Testing a trial state with one node for a quadratic-plus-quartic potential on the half-line

A particle on the half-line x > 0, with ψ(0) = 0, has H = −d²/dx² + V with V = 9x⁴ − 9x² (ħ²/2m = 1). E₀ < E₁ < … are its levels. Writing ψ = xf(x) makes f a radial function in 3 dimensions, with ∇²f = f″ + 2f′/x and weight x². The state f = (x − 3/5)φ with φ = e^(−3x) has as many nodes as the eigenfunction of E₁, and mean energy C. Prove or refute the claim E₁ ≤ C.

Bounds are rounded outwards (lower ones down, upper ones up), and C is rounded towards E₁. Gaps and percentages come from the rounded numbers as printed.

The variational principle covers the trial state only if it is orthogonal to the exact lowest state. Here f′/φ = 14/5 − 3x. Averaging over the normalized φ², ⟨xⁿ⁺¹⟩/⟨xⁿ⟩ = (n + 3)/6, so ⟨x⟩ = 1/2, ⟨x²⟩ = 1/3, ⟨x³⟩ = 5/18, ⟨x⁴⟩ = 5/18, ⟨x⁵⟩ = 35/108 and ⟨x⁶⟩ = 35/81. Then
  norm = ⟨x² − 6x/5 + 9/25⟩ = 1/3 − 3/5 + 9/25 = 7/75
  kinetic = ⟨9x² − 84x/5 + 196/25⟩ = 3 − 42/5 + 196/25 = 61/25
  potential = ⟨9x⁶ − 54x⁵/5 − 144x⁴/25 + 54x³/5 − 81x²/25⟩ = 35/9 − 7/2 − 8/5 + 3 − 27/25 = 319/450
so C = (61/25 + 319/450)/(7/75) = 1417/42 > 33.7.

The harmonic potential V₀ = 9x² has levels eₙ = 3(4n + 3). Since
  V − V₀ + 9 = 9x⁴ − 18x² + 9 = 9(x² − 1)² ≥ 0
min–max gives E₁ ≥ 21 − 9 = 12.

A second Ritz value is always an upper bound. Take φ = e^(−7x²/4) and the orthogonal χ = (x² − 3/7)φ. Matrix elements are taken as (g, Hh) = ∫(g′h′ + Vgh). Averaging over the normalized φ², ⟨xⁿ⁺²⟩/⟨xⁿ⟩ = (n + 3)/7, so ⟨x²⟩ = 3/7, ⟨x⁴⟩ = 15/49, ⟨x⁶⟩ = 15/49 and ⟨x⁸⟩ = 135/343. Then
  (φ, Hφ) = ⟨9x⁴ + 13x²/4⟩ = 135/49 + 39/28 = 813/196
  (φ, Hχ) = ⟨9x⁶ − 17x⁴/28 − 235x²/28⟩ = 135/49 − 255/1372 − 705/196 = −705/686
  (χ, Hχ) = ⟨9x⁸ − 125x⁶/28 − 1483x⁴/98 + 2077x²/196⟩ = 1215/343 − 1875/1372 − 22245/4802 + 6231/1372 = 10011/4802
  ‖χ‖² = ⟨x⁴ − 6x²/7 + 9/49⟩ = 15/49 − 18/49 + 9/49 = 6/49
The Ritz values solve (E − 813/196)(E − 3337/196) = 165675/19208, so E₀ ≤ 2075/196 − √((631/98)² + 165675/19208) < 3.6 and E₁ ≤ 2075/196 + √((631/98)² + 165675/19208) < 17.7. That is less than C, so the claim is true here.

So 12.0 ≤ E₁ ≤ 17.7, a gap of 42% of the spacing E₁ − E₀ (13.7). Numerically (uncertified) E₁ ≈ 17.04. On the same scale the lower bound misses it by 37%, and the upper by 4.8%.